Ground-state bootstrap of coupled anharmonic modes

On the whole of ℝ², with ħ = 1, H = ½(p_x² + p_y²) + V and
  V = 0.5x² + x⁴ + 0.5y² + 0.25y⁴ − 0.1x²y² − 0.25y.
Bound the ground energy E₀ on both sides.

Bounds, including derived ones, are rounded outwards (lower ones down, upper ones up). Widths and growth factors come from the printed numbers, and keep two significant digits.

The ground state is invariant under x → −x. The partial derivatives of V are
  V_x = 4x³ − 0.2xy² + x
  V_y = −0.2x²y + y³ + y − 0.25
Stationarity, ⟨[H, O]⟩ = 0, gives
  O = xp_x: ⟨p_x²⟩ = 4⟨x⁴⟩ − 0.2⟨x²y²⟩ + ⟨x²⟩
  O = yp_y: ⟨p_y²⟩ = −0.2⟨x²y²⟩ + ⟨y⁴⟩ + ⟨y²⟩ − 0.25⟨y⟩
  O = p_y: −0.2⟨x²y⟩ + ⟨y³⟩ + ⟨y⟩ − 0.25 = 0
So E₀ = ⟨ε⟩, with ε = 3x⁴ − 0.3x²y² + 0.75y⁴ + x² + y² − 0.375y.

Every state has ⟨O†O⟩ ≥ 0, and the ground state also has ⟨O†[H, O]⟩ ≥ 0, as O cannot lower its energy. For O = ∂_x + W, with a polynomial W, these are ⟨P⟩ ≥ 0 and ⟨N⟩ ≥ 0, where
  P = xV_x + W² − W_x, N = ½V_xx − 2WV_x + 0.5|∇W|², and likewise in the other variables.

From below:
  O = ∂_x + 1.5x: P₁ = 4x⁴ − 0.2x²y² + 3.25x² − 1.5
  O = ∂_y − 0.2 + 1.2y + 0.1y²: P₂ = −0.2x²y² + 1.01y⁴ + 0.24y³ + 2.4y² − 0.93y − 1.16
  ε − 0.5P₁ − 0.5P₂ = x⁴ − 0.1x²y² + 0.245y⁴ − 0.12y³ − 0.625x² − 0.2y² + 0.09y + 1.33
This equals 1.14 + vᵀGv, where the positive pivots of G's Gaussian elimination show that it is a sum of squares:
  v = (y², x², y, 1), G = [0.245, −0.05, −0.06, −0.12; −0.05, 1, 0, −0.3125; −0.06, 0, 0.04, 0.045; −0.12, −0.3125, 0.045, 0.19], pivots ≈ 0.25, 0.99, 0.025, 0.011
Hence E₀ ≥ 1.14.

From above:
  O = ∂_x + 2.5x: N₃ = −20x⁴ + x²y² + x² − 0.1y² + 3.625
  O = ∂_y + 1.6y: N₄ = 0.64x²y² − 3.2y⁴ − 0.1x² − 1.7y² + 0.8y + 1.78
  −ε − 0.22N₃ − 0.36N₄ − 0.06V_y = 1.4x⁴ − 0.1504x²y² + 0.402y⁴ + 0.012x²y − 0.06y³ − 1.184x² − 0.366y² + 0.027y − 1.4233
This equals −1.8 + vᵀGv:
  v = (y², x², y, 1), G = [0.402, −0.0752, −0.03, −0.19; −0.0752, 1.4, 0.006, −0.592; −0.03, 0.006, 0.014, 0.0135; −0.19, −0.592, 0.0135, 0.3767], pivots ≈ 0.40, 1.4, 0.012, 0.0027
Hence E₀ ≤ 1.8.

Give weight 1 to x and y and weight 2 to each momentum. Both conditions, for all O up to a total weight, and stationarity, for products of two such O, form a semidefinite program in the moments. Its least and greatest ⟨H⟩ bound E₀, and its duals are checked exactly. The width between the bounds is relative to the zero-point energy, E₀ − min V ≈ 1.43.

constraints | free moments | lower | upper | width | seconds
⟨V⟩ with position moments only | 8 | −0.0304 | none | — | 0.02
weight 2, without ⟨O†[H, O]⟩ ≥ 0 | 7 | 1.17 | none | — | 0.03
weight 2 (8 operators) | 10 | 1.17 | 1.79 | 0.43 | 0.04
weight 3 (16 operators) | 20 | 1.3978 | 1.419 | 0.015 | 0.08
weight 4 (30 operators) | 30 | 1.3993632 | 1.39962 | 1.8×10⁻⁴ | 0.2
weight 5 (50 operators) | 48 | 1.39936883 | 1.39936905 | 1.5×10⁻⁷ | 0.6

Trial states give E₀ ≤ 1.399410 (Hartree product) and E₀ ≤ 1.39936884 (44 oscillator states a variable). The bootstrap's upper bound passes the first at weight 5.

With constraints left out at weight 4, each bound's distance from the opposite end of the best interval, [1.39936883, 1.39936884], grows by the factor in brackets:

restriction | lower | upper
momenta appear in no product | 1.3946 (×850) | 1.79 (×1600)
no product of two momenta | 1.399322 (×8.3) | 1.39964 (×1.1)
no O above weight 2 mixes variables | 1.399272 (×17) | 1.4007 (×5.3)
⟨O†O⟩ only without momenta | 1.17 (×41000) | 1.445 (×180)
no O of weight 4 acts on x | 1.3982 (×210) | 1.415 (×62)

The same constraints bound other means. The further columns are uncertified.

mean of | certified at weight 4 | a loose optimum at weight 2, without ⟨O†[H, O]⟩ ≥ 0 | Hartree product state
y | [0.12831, 0.12840] | 0.11 | 0.13
x² | [0.25878, 0.25918] | 0.3336 | 0.26
y² | [0.37225, 0.37245] | 0.44 | 0.37
x²y² | [0.09711, 0.09736] | 0.15 | 0.096
x⁴ | [0.18479, 0.18498] | 0.1113 | 0.18
p_x² | [0.97889, 0.97927] | 0.75 | 0.98

The loose optimum has ⟨x⁴⟩/⟨x²⟩² = 1.00, as if |x| took a single value, while the true ratio is in [2.750, 2.763]. O = x − 0.08x³ + 0.01xy² has zero mean, ⟨O[H, O]⟩ ≤ 0.4468 and ⟨O²⟩ ≥ 0.2323, so E₁ − E₀ ≤ 1.924 (diagonalization gives 1.399). The variance of x is at least 0.258, so the dipole sum rule makes its polarizability at least 4 × 0.258² ≥ 0.266.